A conformal image of the disc, of degree 4

The region is the image of |z| < 1 under f = z + z²/4 + z³/6 + z⁴/8. Bound the lowest eigenvalue λ of the continuum −∇² with a hard wall.

Bounds are rounded outwards (lower ones down, upper ones up). Gaps and percentages come from the printed bounds.

Here f′ = 1 + z/2 + z²/2 + z³/2. As (1 − z)f′ = 1 − z/2 − z⁴/2 has a positive real part, f is close-to-convex and so one-to-one (Kaplan). Pulled back to the disc, with z = r exp(iθ), the problem is −∇²ψ = λ|f′|²ψ. The area is π(1 + 1/8 + 1/12 + 1/16) ≤ 1.27084π, so with j = 2.4048255…, Faber–Krahn gives λ ≥ j²/1.27084 ≥ 4.550. The trial state 1 − r² gives λ ≤ 1/(1/6 + 1/96 + 1/240 + 1/480) ≤ 5.455. The torsion function solves −∇²w₁ = |f′|² term by term:

source | term of w₁ | ∫source×w₁/π
1 | (1 − r²)/4 | 23/160
r²/4 | (1 − r⁴)/64 | 47/3840
r⁴/4 | (1 − r⁶)/144 | 0.00620
r⁶/4 | (1 − r⁸)/256 | 0.00376
r × cos θ | (r − r³)/8 × cos θ | 7/480
r³/2 × cos θ | (r − r⁵)/48 × cos θ | 0.00373
r⁵/2 × cos θ | (r − r⁷)/96 × cos θ | 0.00228
r² × cos 2θ | (r² − r⁴)/12 × cos 2θ | 13/2880
r⁴/2 × cos 2θ | (r² − r⁶)/64 × cos 2θ | 7/5120
r³ × cos 3θ | (r³ − r⁵)/16 × cos 3θ | 1/640

The last column adds up to m₁ ≤ 0.19399. The disc with the same torsional rigidity πm₁ has a lower level (Kohler-Jobin), so λ ≥ j²/√(8m₁) ≥ 4.6422. Iterate −∇²wₙ₊₁ = |f′|²wₙ exactly, with mₙ = ∫|f′|²wₙ/π and m₀ = area/π. Then wₙ has the energy m₂ₙ₋₁/m₂ₙ, an upper bound, and the variance m₂ₙ₋₂/m₂ₙ − (m₂ₙ₋₁/m₂ₙ)². From below, Payne–Rayner's (∫ψ)² ≥ (4π/λ)∫ψ² gives λ²ⁿ⁺¹ ≥ 4/m₂ₙ, and Temple can use λ₂ ≥ 9.1, twice Faber–Krahn's bound (Krahn–Szegő).

n | m₂ₙ₋₁ | m₂ₙ | variance | Payne–Rayner | Temple | upper | Temple's gap/upper | time so far
1 | 0.1939878 | 0.03970435 | 8.136 | 4.6530 | 2.955 | 4.886 | 40% | 3 ms
2 | 0.008394180 | 0.001784353 | 0.121 | 4.6785 | 4.676 | 4.7044 | 0.60% | 9 ms
3 | 0.0003796918 | 8.081116×10⁻⁵ | 0.0046 | 4.6844 | 4.6974 | 4.69851 | 0.024% | 30 ms

The best mixtures of the first two, three and four iterates put λ in [4.686, 4.700], [4.698199, 4.698257] and [4.698248, 4.698249]. Against the last upper bound, Faber–Krahn is 3.2% too low, and Kohler-Jobin 1.2%.